Rydberg blockade on an 18-site fragment of the face-centred cubic lattice, at detuning Δ = 2

Among 18 atoms, the blockaded pairs are the path 14–15–…–18, 1–2, 1–4, 1–5, 2–4, 2–5, 3–4, 3–7, 4–5, 4–7, 4–9, 5–9, 6–7, 6–11, 6–12, 7–11, 7–12, 7–14, 8–13, 8–15, 8–16, 9–14, 9–15, 10–16, 11–12, 12–14, 13–15, 13–17, 15–17. No such pair may be doubly excited. In units of half the Rabi frequency, H = −Σ σˣᵢ − Δk on the allowed configurations, where k counts excited atoms and Δ = 2. Bound the lowest energy E₀.

Bounds, including those on Hψ/ψ, ⟨k⟩ and the cliques' levels, are rounded outwards (lower ones down, upper ones up). Widths come from the printed bounds.

Keeping the blockade only inside the cliques {1,2,4,5}, {3}, {6,7,11,12}, {8,13,15}, {9,14}, {10,16}, {17,18} enlarges the space, which can only lower the energy. Each clique is then a superatom whose drive grows as √size, with lowest level −(2 + √(4 + 4×4))/2 > −3.237, −(2 + √(4 + 4×3))/2 = −3, −(2 + √(4 + 4×2))/2 > −2.733 and −(2 + √(4 + 4×1))/2 > −2.415, so E₀ ≥ −2×3.237 − 3 − 3×2.733 − 2.415 = −20.088.

Off-diagonal elements are ≤ 0, so E₀ ≥ min Hψ/ψ for any ψ > 0 (Barta). The N(k) configurations with k excitations leave at most F(k) atoms free to be excited. Take ψ = 1.06ᵏ. Then Hψ/ψ (last column) is lowest for an excited set that leaves the most free:
k | N | such a set | its free atoms | F | −k/1.06 − 2k − 1.06F ≥
0 | 1 | {} | {1…18} | 18 | −19.08
1 | 18 | {10} | {1…9,11…15,17,18} | 16 | −19.91
2 | 121 | {10,18} | {1…9,11…15} | 14 | −20.73
3 | 388 | {3,10,18} | {1,2,5,6,8,9,11…15} | 11 | −20.5
4 | 641 | {1,3,10,18} | {6,8,9,11…15} | 8 | −20.26
5 | 566 | {1,3,6,10,18} | {8,9,13,14,15} | 5 | −20.02
6 | 257 | {1,3,8,9,10,17} | {6,11,12} | 3 | −20.85
7 | 48 | {1,3,6,8,9,10,17} | {} | 0 | −20.61
So this ψ gives E₀ ≥ −20.85. From above, ψ = 1.7ᵏ weights the rows by N×2.89ᵏ ≈ 1, 52.0, 1011, 9365, 44,715, 114,105, 149,734, 80,821. The unrounded weights give ⟨k⟩ ≥ 5.612, so E₀ ≤ −(2 + 2/1.7)⟨k⟩ ≤ −17.82.

Now let ψ be any function of k. Barta gives E₀ ≥ −20.44 if every ratio r(k) = ψ(k+1)/ψ(k) has F(k)r(k) ≤ 20.44 − 2k − k/r(k−1). Rounding each down:
  r(0) = 20.44/18 → 1.135
  r(1) = (20.44 − 2 − 1/1.135)/16 → 1.097
  r(2) = (20.44 − 4 − 2/1.097)/14 → 1.044
  r(3) = (20.44 − 6 − 3/1.044)/11 → 1.051
  r(4) = (20.44 − 8 − 4/1.051)/8 → 1.079
  r(5) = (20.44 − 10 − 5/1.079)/5 → 1.161
  r(6) = (20.44 − 12 − 6/1.161)/3 → 1.09
and finally 20.44 − 14 − 7/1.09 ≈ 0.018 ≥ 0. This is a tridiagonal eigenproblem with squared off-diagonals (k+1)F(k) = 18, 32, 42, 44, 40, 30, 21. Rayleigh's upper bound replaces F(k) by its mean (k+1)N(k+1)/N(k), giving 18, 2²×121/18 ≈ 26.9, 3²×388/121 ≈ 28.9, 4²×641/388 ≈ 26.4, 5²×566/641 ≈ 22.1, 6²×257/566 ≈ 16.3, 7²×48/257 ≈ 9.15.

Or each excited atom brings its own factor:
atoms | neighbours | factor | true occupation ≈
10, 18 | 10: {16} | 1.38 | 0.70
3 | 3: {4,7} | 1.95 | 0.84
1, 2, 6, 11 | 1: {2,4,5} | 1 | 0.34
8, 13 | 8: {13,15,16} | 1.32 | 0.39
5, 12 | 5: {1,2,4,9} | 1 | 0.09
9, 14 | 9: {4,5,14,15} | 1.32 | 0.39
16, 17 | 16: {8,10,15,17} | 1.34 | 0.12
4, 7 | 4: {1,2,3,5,7,9} | 0.28 | 0.002
15 | 15: {8,9,13,14,16,17} | 0.28 | 0.003
Of the 2040 configurations, none is worse than the first of these three:
  {4,10,15,18} excited, {6,11,12} free: −8 − 2/0.28 − 2/1.38 − 3×1 ≥ −19.593
  {5,7,10,15,18} excited, none free: −10 − 1/1 − 2/0.28 − 2/1.38 ≥ −19.593
  {4,6,10,15,18} excited, none free: −10 − 2/0.28 − 1/1 − 2/1.38 ≥ −19.593
So E₀ ≥ −19.593, against −20.85 with one factor.

Barta's and Rayleigh's bounds, each optimized separately, with parameters counted after symmetry and widths relative to the 4.6631 that driving provably gains below −14:
  ψ(k), from the two tridiagonal eigenvalues (7 parameters): [−20.4355, −17.8464], 56%
  a factor per excited atom (9 parameters): [−19.5040, −18.5897], 20%
  × a function of k (15 parameters): [−19.4161, −18.5915], 18%
  × a factor per free atom (21 parameters, 0.2 s): [−18.8565, −18.6566], 4.3%
  × second-neighbour pair factors (34 parameters, 0.3 s): [−18.8092, −18.6574], 3.3%
  eigenvector (all 2040 configurations): [−18.6632, −18.6631]

Elsewhere ψ(k) gives [−4.04, −3.67] at Δ = −4, [−11.53, −9.30] at Δ = 0 and [−141.04, −140.45] at Δ = 20. For large Δ the ends approach −7Δ − 21/Δ and −7Δ − 9.15/Δ.